An organic radical with 20 nuclei, in a field

An electron spin 1/2 has H = 90 Sᶻ + Σ A S·I (model values, MHz) with 1 × ¹⁴N (I = 1, A = 24), 4 × ²H (I = 1, A = 10), 2 × ¹H (I = 1/2, A = 8), 9 × ¹H (I = 1/2, A = 2) and 4 × ¹H (I = 1/2, A = −6). Bound the lowest energy E at M = Sᶻ + Σ Iᶻ = −5, 0 and 4.

Bounds are rounded outwards (lower ones down, upper ones up), and the pieces' minima and the coefficients in Hψ/ψ are rounded down. Gains and percentages come from the printed bounds.

A star of bonds has no sign problem, so by Perron–Frobenius each group's total spin K is maximal in the lowest state, K = (1, 4, 1, 9/2, 2). Give each a piece A S·K + βSᶻ − μm, with m = Sᶻ + Kᶻ. These sum to H − μM if Σβ = 90 + 4μ, and then E ≥ μM + the sum of their minima. Their lower Breit–Rabi levels are −A/4 − μm − ½√(A²(K+½)² + 2Aβm + β²), or AK/2 ± β/2 − μm in the stretched states m = ±(K+½). With μ = 0, β = (52, 18, 17, 3, 0) gives E ≥ −42.222 − 32.538 − 13.927 − 6.765 − 6.000 = −101.452 at every M.

Barta's bound is E ≥ min Hψ/ψ for any ψ > 0, with the off-diagonal elements made negative. View a group as 2K qubits with n up, and take ψ = Π zⁿ. To the diagonal energy, flip-flops add −Σ|A|z(2K − n)/2 with the electron up, and −Σ|A|n/(2z) with it down.

M = −5. The basis state Sᶻ = −1/2, Kᶻ = (1, 2, −1, −9/2, −2) gives E ≤ −(90 + 24×1 + 10×2 − 8×1 − 2×9/2 + 6×2)/2 = −64.5. With μ = −3.3 the minima are:
  A = 24, β = 21.9, at m = 1/2: −6 + 1.65 − ½√(36² + 525.6 + 21.9²) ≥ −28.336
  A = 10, β = 39.6, at m = 1/2: −2.5 + 1.65 − ½√(45² + 396 + 39.6²) ≥ −32.430
  A = 8, β = 15.3, at m = −1/2: −2 − 1.65 − ½√(12² − 122.4 + 15.3²) ≥ −11.646
  A = 2, β = 9.6, at m = −4: −0.5 − 13.2 − ½√(10² − 153.6 + 9.6²) ≥ −16.805
  A = −6, β = −9.6, at m = −3/2: 1.5 − 4.95 − ½√(15² − 172.8 + 9.6²) ≥ −9.458
So E ≥ −28.336 − 32.430 − 11.646 − 16.805 − 9.458 + 16.5 = −82.175. With z = (1.66, 1.37, 0.86, 0.131, 1), Hψ/ψ is at least:
  electron up, Σn = 7: −104.199 + 31.92n₁ + 11.85n₂ + 7.44n₃ + 1.131n₄, least at (0, 0, 0, 3, 4): −100.806
  electron down, Σn = 8: −10.5 − 19.229n₁ − 8.65n₂ − 8.652n₃ − 8.634n₄, least at (2, 4, 2, 0, 0): −100.862
So E ≥ −100.862 by Barta. Diagonalizing 405 states certifies [−73.141, −73.140], with ⟨Kᶻ⟩ ≈ (0.77, 1.17, −0.15, −4.43, −1.94).

M = 0. The basis state Sᶻ = −1/2, Kᶻ = (1, 4, 1, −7/2, −2) gives E ≤ −(90 + 24×1 + 10×4 + 8×1 − 2×7/2 + 6×2)/2 = −83.5. With μ = −1.4 the minima are:
  A = 24, β = 42, at m = 1/2: −6 + 0.7 − ½√(36² + 1008 + 42²) ≥ −37.191
  A = 10, β = 16, at m = 7/2: −2.5 + 4.9 − ½√(45² + 1120 + 16²) ≥ −26.760
  A = 8, β = 14, at m = 1/2: −2 + 0.7 − ½√(12² + 112 + 14²) ≥ −11.931
  A = 2, β = 17.4, at m = −4: −0.5 − 5.6 − ½√(10² − 278.4 + 17.4²) ≥ −11.676
  A = −6, β = −5, at m = −5/2 (stretched): −6 + 2.5 − 3.5 ≥ −7.000
So E ≥ −37.191 − 26.760 − 11.931 − 11.676 − 7.000 = −94.558. With z = (1.8, 1.8, 1.8, 1.8, 1), Hψ/ψ is at least:
  electron up, Σn = 12: −147.3 + 33.6n₁ + 14n₂ + 11.2n₃ + 2.8n₄, least at (0, 0, 0, 8, 4): −124.9
  electron down, Σn = 13: −10.5 − 18.667n₁ − 7.778n₂ − 6.223n₃ − 1.556n₄, least at (2, 8, 2, 1, 0): −124.06
So E ≥ −124.9 by Barta. Diagonalizing 714 states certifies [−86.9844, −86.9843], with ⟨Kᶻ⟩ ≈ (0.98, 3.95, 0.99, −3.45, −1.98).

M = 4. The basis state Sᶻ = −1/2, Kᶻ = (1, 4, 1, 1/2, −2) gives E ≤ −(90 + 24×1 + 10×4 + 8×1 + 2×1/2 + 6×2)/2 = −87.5. With μ = −0.8 the minima are:
  A = 24, β = 46.1, at m = 1/2: −6 + 0.4 − ½√(36² + 1106.4 + 46.1²) ≥ −39.244
  A = 10, β = 13.4, at m = 7/2: −2.5 + 2.8 − ½√(45² + 938 + 13.4²) ≥ −27.730
  A = 8, β = 15.4, at m = 1/2: −2 + 0.4 − ½√(12² + 123.2 + 15.4²) ≥ −12.829
  A = 2, β = 15.2, at m = 1: −0.5 + 0.8 − ½√(10² + 60.8 + 15.2²) ≥ −9.598
  A = −6, β = −3.3, at m = −5/2 (stretched): −6 + 1.65 − 2 ≥ −6.350
So E ≥ −39.244 − 27.730 − 12.829 − 9.598 − 6.350 − 3.2 = −98.951. With z = (2.15, 2.47, 3.34, 16.3, 1), Hψ/ψ is at least:
  electron up, Σn = 16: −325.32 + 37.8n₁ + 17.35n₂ + 17.36n₃ + 17.3n₄, least at (0, 3, 0, 9, 4): −117.57
  electron down, Σn = 17: −10.5 − 17.582n₁ − 7.025n₂ − 5.198n₃ − 1.062n₄, least at (2, 8, 2, 5, 0): −117.57
So E ≥ −117.57 by Barta. Diagonalizing 494 states certifies [−90.947, −90.946], with ⟨Kᶻ⟩ ≈ (0.98, 3.94, 0.99, 0.55, −1.98).

Each bound's distance from the upper end of E's enclosure, relative to that end's gain below the basis state. The last two bounds optimize a log ψ that is quadratic in the n's:
M | gain | pieces | Barta | quadratic, lower | quadratic, upper
−5 | 8.64 | 105% | 321% | −74.13 (11%) | −73.116 (0.28%)
0 | 3.4843 | 217% | 1088% | −88.68 (49%) | −86.9752 (0.26%)
4 | 3.446 | 232% | 773% | −92.53 (46%) | −90.936 (0.29%)